Stability against breakup of charges (−1, +2, +1, −1, −1) of masses (10, 2, 2, 1, 1) in a plane

Five point charges move in a continuous plane, with H = Σ pᵢ²/2mᵢ + Σᵢ<ⱼ qᵢqⱼ/rᵢⱼ and ħ = 1. Particles 1 to 5 have charges −1, +2, +1, −1, −1 and masses 10, 2, 2, 1, 1. E is the bottom of the spectrum, at zero total momentum, with identical particles symmetric in space. Labels such as 12 name groups of particles. Is there a bound state, and by how much?

All bounds are rounded outwards (lower ones down, upper ones up), with T and the required −V rounded up. Percentages come from the printed numbers and, except the first trial function's, are rounded down.

By the HVZ theorem the continuum starts at the lowest breakup into two fragments. A trial energy proves binding only against lower bounds on those. A fragment with no attraction counts as 0, and a pair with attraction −g/r and ν = 1/mᵢ + 1/mⱼ has −2g²/ν. Triples are bounded below by a verified local energy (Barta) or by their pairs, and quadruples by a splitting into triples. Upper bounds come from Gaussians or from their own breakups. Rounded outwards:
12: g = 2, ν = 0.6, energy [−13.3334, −13.3333]
13: g = 1, ν = 0.6, energy [−3.3334, −3.3333]
24, 25: g = 2, ν = 1.5, energy [−5.3334, −5.3333]
34, 35: g = 1, ν = 1.5, energy [−1.3334, −1.3333]
123: [−13.3564, −13.3333], not shown to be below its pair 12
124, 125: [−15.3535, −15.2855], at least 14% below its pair 12
134, 135: [−3.3468, −3.3333], not shown to be below its pair 13
234, 235: [−5.3412, −5.3333], not shown to be below its pair 24
245: [−7.9730, −7.9380], at least 48% below its pair 24
345: [−1.4961, −1.4861], at least 11% below its pair 34
1234, 1235: [−16.0830, −15.3695]
1245: [−16.0625, −15.5517]
1345: [−3.3537, −3.3333]
2345: [−8.5916, −8.0355]

The breakups, up to symmetry, are:
fragments | their charges | energy
124 + 35 | 0, 0 | [−16.6869, −16.6188]
1245 + 3 | −1, +1 | [−16.0625, −15.5517]
1234 + 5 | +1, −1 | [−16.0830, −15.3695]
345 + 12 | −1, +1 | [−14.8295, −14.8194]
123 + 45 | +2, −2 | [−13.3564, −13.3333]
245 + 13 | 0, 0 | [−11.3064, −11.2713]
134 + 25 | −1, +1 | [−8.6802, −8.6666]
2345 + 1 | +1, −1 | [−8.5916, −8.0355]
234 + 15 | +2, −2 | [−5.3412, −5.3333]
1345 + 2 | −2, +2 | [−3.3537, −3.3333]
145 + 23 | −3, +3 | 0
The lowest is 124 + 35.

A first trial function is exp(−Σ aᵢⱼrᵢⱼ²), with a₁₂ = 17, a₁₃ = 0.11, a₂₄ = a₂₅ = 0.34, a₃₄ = a₃₅ = 0.29 and the rest zero. Its kinetic energy is Σaν ≈ (17 × 0.6 + 0.11 × 0.6 + 2 × 0.34 × 1.5 + 2 × 0.29 × 1.5) ≈ 12.16. Each ⟨1/r⟩ is √(2π/Ω), where Ω is the pair's resistance in a network of conductances aᵢⱼ: Ω₁₂ = 0.05854, Ω₁₃ = 2.396, Ω₁₄ = Ω₁₅ = 2.134, Ω₂₃ = 2.368, Ω₂₄ = Ω₂₅ = 2.089, Ω₃₄ = Ω₃₅ = 2.277, Ω₄₅ = 3.175. The potential energy is −2 × 10.36 − 1.619 + 2 × 1.716 + 2 × 1.629 − 4 × 1.734 − 2 × 1.661 + 1.407 ≈ −24.50. The total, about −12.34, is 26% short of −16.6869.

Sums of such Gaussians, symmetrized and with every aᵢⱼ locally optimized as a random search adds terms, under a growing cap on their widths, give in ball arithmetic the upper bounds U. Margins are relative, and rounded down.
Gaussians | U | margin below −16.6869 | below −16.6188 (no proof) | seconds
1 | −12.96 | −22.4% | −22.1% | 0.02
4 | −16.07 | −3.70% | −3.31% | 0.1
12 | −16.79 | 0.617% | 1.03% | 0.7
35 | −17.0841 | 2.38% | 2.79% | 1.8
100 | −17.1455 | 2.74% | 3.16% | 5.3
300 | −17.1568 | 2.81% | 3.23% | 27

U first passes −16.6869 with 12 Gaussians. The system is bound, by at least 0.469. A separate splitting of H into triples gives E ≥ −20.097, so the binding energy is at most 3.48.

In the last trial state (⟨1/r⟩ is rounded so as to raise the energy, and ⟨r⟩ is uncertified):
pairs | qᵢqⱼ | ⟨1/r⟩ | ⟨r⟩ | ⟨r⟩ of the pair alone
12 | −2 | 12.933 | 0.157 | 0.150
13 | −1 | 1.9941 | 0.834 | 0.300
14, 15 | +1 | 2.7060 | 0.682 | –
23 | +2 | 1.7610 | 0.850 | –
24, 25 | −2 | 3.0777 | 0.680 | 0.375
34, 35 | −1 | 2.3434 | 0.820 | 0.750
45 | +1 | 1.6119 | 0.986 | –
Its potential energy is thus V ≤ −34.311, and its kinetic energy is found to be T ≤ 21.873/m₁ + 22.142/m₂ + 1.3190/m₃ + 1.6196/m₄ + 1.6196/m₅. For other masses the same state, best dilated, gives E ≤ −V²/(4T). That proves binding if it's below each breakup whose fragments don't have opposite charges, since a 1/r tail binds any that do. For a fragment of three or more, lighter particles keep the lower bound, and ones f times as heavy at worst multiply it by f. For example:
change | T | E ≤ | those breakups ≥ | verdict
m₁ × 0.8 | 17.704 | −16.623 | −16.687 (124 + 35) | undecided
m₁ × 1.25 | 16.720 | −17.602 | −20.526 (124 + 35) | undecided
m₂ × 0.8 | 19.925 | −14.770 | −16.687 (124 + 35) | undecided
m₂ × 1.25 | 14.943 | −19.695 | −20.526 (124 + 35) | undecided
m₃ × 0.8 | 17.322 | −16.990 | −16.585 (124 + 35) | bound
m₃ × 1.25 | 17.026 | −17.285 | −16.783 (124 + 35) | bound
m₄ × 0.8 | 17.562 | −16.758 | −16.687 (124 + 35) | bound
m₄ × 1.25 | 16.834 | −17.483 | −20.526 (124 + 35) | undecided
m₄ and m₅ × 0.8 | 17.967 | −16.380 | −16.497 (124 + 35) | undecided
m₄ and m₅ × 1.25 | 16.510 | −17.826 | −20.731 (124 + 35) | undecided
At the original masses it's enough that −V ≥ 33.841 > √(4 × 17.157 × 16.6869). The repulsions add up to at most 10.55 and can only raise thresholds, so they could all be 4.4% stronger.